Local energies for the spin-1/2 XXZ model on a graph of eight sites and nine bonds

The bonds ⟨ij⟩ are 1–2, 1–3, 1–4, 2–5, 3–5, 4–5, 5–6, 5–7, 5–8. H = Σ J [SᵢˣSⱼˣ + SᵢʸSⱼʸ + Δ SᵢᶻSⱼᶻ], in the sector whose total Sᶻ is N below its maximum. Enclose the lowest eigenvalue E₀ for
  (a) N = 4; J = 4; Δ = 0
  (b) N = 4; J = 4 on 2–5, 3–5, 4–5 and 8 elsewhere; Δ = 4

Bounds are rounded outwards (lower ones down, upper ones up). Percentages come from the rounded numbers as printed.

(a) Turn sites 1 and 5 by π about z, which reverses the sign of the transverse terms (Marshall). No off-diagonal element is positive, so by Perron–Frobenius some ground state is nonnegative and has every symmetry. Up to the site permutations (2 3 4), (2 3), (6 7) and (6 8), and flipping all spins, the amplitudes (with their weights) are ψ₁ on ↓↓↓↓↑↑↑↑ (2), ψ₂ on ↓↓↓↑↓↑↑↑ (6), ψ₃ on ↓↓↓↑↑↓↑↑ (18), ψ₄ on ↓↓↑↑↓↓↑↑ (18), ψ₅ on ↓↓↑↑↑↓↓↑ (18), ψ₆ on ↓↑↑↑↓↓↓↑ (6), ψ₇ on ↓↑↑↑↑↓↓↓ (2). The weight w counts the configurations that share an amplitude. H is symmetric for the squared norm Σ wψ², and ⟨H⟩ = Σ wψ(Hψ)/Σ wψ². On the amplitudes, H acts as
  (Hψ)₁ = −6ψ₂
  (Hψ)₂ = −2ψ₁ − 6ψ₃ − 2ψ₇
  (Hψ)₃ = −2ψ₂ − 4ψ₄ − 2ψ₆
  (Hψ)₄ = −4ψ₃ − 8ψ₅
  (Hψ)₅ = −8ψ₄ − 2ψ₆
  (Hψ)₆ = −6ψ₃ − 6ψ₅ − 2ψ₇
  (Hψ)₇ = −6ψ₂ − 6ψ₆
The row sums are −6, −10, −8, −12, −10, −14, −12, so E₀ ≥ −14 (Gershgorin).

For any positive ψ, the lowest level is a weighted average of the entry-by-entry ratios Hψ/ψ, as the overlap of ψ with that nonnegative ground state shows. So the least ratio is a lower bound (Barta), while ⟨H⟩ is an upper bound. ψ = (2, 3, 3, 4, 4, 5, 5) gives Hψ = (−18, −32, −32, −44, −42, −52, −48), with ratios of about −9, −10.67, −10.67, −11, −10.5, −10.4, −9.6. The least gives E₀ ≥ −11, and ⟨H⟩ = (−72 − 576 − 1728 − 3168 − 3024 − 1560 − 480)/(8 + 54 + 162 + 288 + 288 + 150 + 50) = −10.608.

ψ = (7, 12, 13, 18, 17, 20, 18) gives Hψ = (−72, −128, −136, −188, −184, −216, −192), with ratios of about −10.29, −10.67, −10.46, −10.44, −10.82, −10.8, −10.67. The least gives E₀ ≥ −184/17 ≥ −10.8236, and ⟨H⟩ = (−1008 − 9216 − 31824 − 60912 − 56304 − 25920 − 6912)/(98 + 864 + 3042 + 5832 + 5202 + 2400 + 648) ≤ −10.6212.

ψ = (25, 44, 47, 65, 63, 75, 68) gives Hψ = (−264, −468, −498, −692, −670, −796, −714), with ratios of about −10.56, −10.64, −10.60, −10.65, −10.63, −10.61, −10.5. The least gives E₀ ≥ −692/65 ≥ −10.6462, and ⟨H⟩ = (−13200 − 123552 − 421308 − 809640 − 759780 − 358200 − 97104)/(1250 + 11616 + 39762 + 76050 + 71442 + 33750 + 9248) ≤ −10.6235.

Hence −10.6462 ≤ E₀ ≤ −10.6235, a gap of 0.21% of the trial energy's depth below the best unsymmetrized configuration (at 0). Numerically (uncertified) E₀ ≈ −10.6237, so the lower bound has over 99% of the slack.

(b) Now
  (Hψ)₁ = 36ψ₁ − 6ψ₂
  (Hψ)₂ = −2ψ₁ − 12ψ₂ − 12ψ₃ − 4ψ₇
  (Hψ)₃ = −4ψ₂ + 12ψ₃ − 4ψ₄ − 4ψ₆
  (Hψ)₄ = −4ψ₃ − 20ψ₄ − 16ψ₅
  (Hψ)₅ = −16ψ₄ − 12ψ₅ − 2ψ₆
  (Hψ)₆ = −12ψ₃ − 6ψ₅ − 28ψ₆ − 4ψ₇
  (Hψ)₇ = −12ψ₂ − 12ψ₆ − 36ψ₇
The row sums are 30, −30, 0, −40, −30, −50, −60, so E₀ ≥ −60.

ψ = (1, 1, 1, 1, 1, 2, 4) gives Hψ = (30, −42, −4, −40, −32, −90, −180), with ratios 30, −42, −4, −40, −32, −45, −45. The least gives E₀ ≥ −45, and ⟨H⟩ = (60 − 252 − 72 − 720 − 576 − 1080 − 1440)/(2 + 6 + 18 + 18 + 18 + 24 + 32) = −2040/59 ≤ −34.5762.

ψ = (1, 3, 1, 1, 1, 7, 19) gives Hψ = (18, −126, −32, −40, −42, −290, −804), with ratios of about 18, −42, −32, −40, −42, −41.43, −42.32. The least gives E₀ ≥ −804/19 ≥ −42.3158, and ⟨H⟩ = (36 − 2268 − 576 − 720 − 756 − 12180 − 30552)/(2 + 54 + 18 + 18 + 18 + 294 + 722) ≤ −41.7548.

ψ = (1, 11, 3, 4, 4, 25, 72) gives Hψ = (−30, −458, −124, −156, −162, −1048, −3024), with ratios of about −30, −41.64, −41.33, −39, −40.5, −41.92, −42. The least gives E₀ ≥ −42, and ⟨H⟩ = (−60 − 30228 − 6696 − 11232 − 11664 − 157200 − 435456)/(2 + 726 + 162 + 288 + 288 + 3750 + 10368) ≤ −41.8721.

Hence −42 ≤ E₀ ≤ −41.8721, a gap of 2.2% of the trial energy's depth below the best unsymmetrized configuration (at −36). Numerically E₀ ≈ −41.8941, so the lower bound has 83% of the slack.